Can H₆⁵⁺ as a piece of the body-centred cubic lattice hold together at any size?

Nuclei 1–6, each of charge 1, are fixed at (0,0,1), (1,1,0), (2,0,1), (2,2,1), (3,1,0) and (4,2,1), in units of a/√3. An electron in ℝ³, at distances r₁, …, r₆ from them, has H = −½Δ − 1/r₁ − … − 1/r₆ in atomic units. Does its ground energy E(a), plus the nuclear repulsion, ever fall below hydrogen's −0.5? If the charges are multiplied by t, below which t* does some size fall under the scaled atom's −0.5t²?

Bounds are rounded outwards (lower ones down, upper ones up), with coefficients of −1/a² rounded up and sizes after "up to" rounded down. The gap comes from the printed bounds.

The point group C₂ makes the sites within {1,6}, {2,5} and {3,4} equivalent. The repulsion is u/a with u = 6/1 + 4/1.15 + 2/1.63 + 2/1.91 + 1/2.58, which with exact distances is between 12.1 and 12.2. So H₆⁵⁺ can be bound only where B = a(−0.5 − E) exceeds u.

Large a. For any vector field F, ‖∇ψ + Fψ‖² ≥ 0 shows that E is above the least value of W = potential + ½div F − ½F². Take F radial, of size Z(1 − r²/(0.5a)²), within 0.5a of each nucleus Z, and zero elsewhere. There the other charges Z′, at distances xa, attract by at most Φ/a + Gr/a², with Φ = Σ Z′/x and G = Σ Z′/(x(x − 0.5)). So W ≥ −Z²/2 − Φ/a − Gr/a² + (Z²r²/2 − 2Zr)/(0.5a)². Minimizing over r leaves −Z²/2 − Φ/a − (2 + 0.25G/Z)²/(0.5a²). Outside, W is harmonic, and it jumps up on leaving a sphere, so it is no lower. With exact distances and Φ and G rounded up, E is above the least of these:
site 1: Φ = 1/1 + 1/1.15 + 1/1.63 + 1/1.91 + 1/2.58 ≈ 3.39 and G = 1/(1×0.5) + 1/(1.15×0.655) + 1/(1.63×1.13) + 1/(1.91×1.41) + 1/(2.58×2.08) ≈ 4.42, giving −0.5 − 3.39/a − 19.3/a²;
site 2: Φ = 3/1 + 1/1.15 + 1/1.91 ≈ 4.39 and G = 3/(1×0.5) + 1/(1.15×0.655) + 1/(1.91×1.41) ≈ 7.7, giving −0.5 − 4.39/a − 30.9/a²;
site 3: Φ = 2/1 + 2/1.15 + 1/1.63 ≈ 4.35 and G = 2/(1×0.5) + 2/(1.15×0.655) + 1/(1.63×1.13) ≈ 7.19, giving −0.5 − 4.35/a − 28.9/a².

Small a. E rises with a (Lieb–Simon) from the united atom's −18, so B ≤ u up to a = 12.1/17.5 ≥ 0.69. Birman–Schwinger floors carry that on. They keep 3 shells of Sturmians a site, and overstate the attraction by giving all later shells the next one's strength, 1/4:
E(0.69) ≥ −6.6 covers a ≤ 12.1/6.1, so up to 1.9.
E(1.9) ≥ −3.32 covers a ≤ 12.1/2.82, so up to 4.2.
From 4.2 on, the large-a formula gives B ≤ 11.8 ≤ 12.1. So no size of this H₆⁵⁺ is bound. With 1 and 2 shells the steps only get to 2.1 and 3.9. It takes 2 steps with 3 shells (30 ms) and 2 steps with 4 shells (60 ms).

Charges times t, at size a/t, have t² times the energy and t³ times the repulsion, so t* = sup B/u. (Below it the cluster beats one atom and bare nuclei, though it may still break up in other ways.) The floors below use 9 shells, or where starred Neumann bracketing with a sphere around each nucleus. Between rows E rises, and a²E lies above its chord, being a minimum of functions linear in a. That gives a ceiling on B throughout the stretch from the row before. The last column, from Gaussians, is uncertified.
a | E ≥ | B ≤ | B ≤, throughout | B ≈
0.5 | −7.991 | 3.75 | 4.00 | 3.74
1 | −5.101 | 4.61 | 4.61 | 4.60
1.5 | −3.790 | 4.94 | 4.94 | 4.93
2 | −3.036 | 5.08 | 5.08 | 5.06
2.5 | −2.544 | 5.11 | 5.12 | 5.10
3 | −2.199 | 5.10 | 5.12 | 5.07
4 | −1.751 | 5.01 | 5.10 | 4.94
5 | −1.484 | 4.92 | 5.01 | 4.78
6 | −1.325 | 4.95 | 4.97 | 4.63
8 | −1.186 | 5.49 | 5.49 | 4.45
10 | −1.139 | 6.39 | 6.39 | 4.41
12 | −1.060* | 6.72 | 6.72 | 4.40
15 | −0.9183* | 6.28 | 6.72 | 4.39
Beyond 15, the large-a formula gives B ≤ 6.45. At a = 2.5 a Sturmian trial function has E ≤ −2.528, so B reaches 5.07. The ceiling 6.72 comes from 12 ≤ a ≤ 15, where B is really about 4.39, so most of the slack there is in the floors. So 5.07/12.2 ≤ t* ≤ 6.72/12.1, or t* is in [0.415, 0.556], a gap of 34% of the lower end.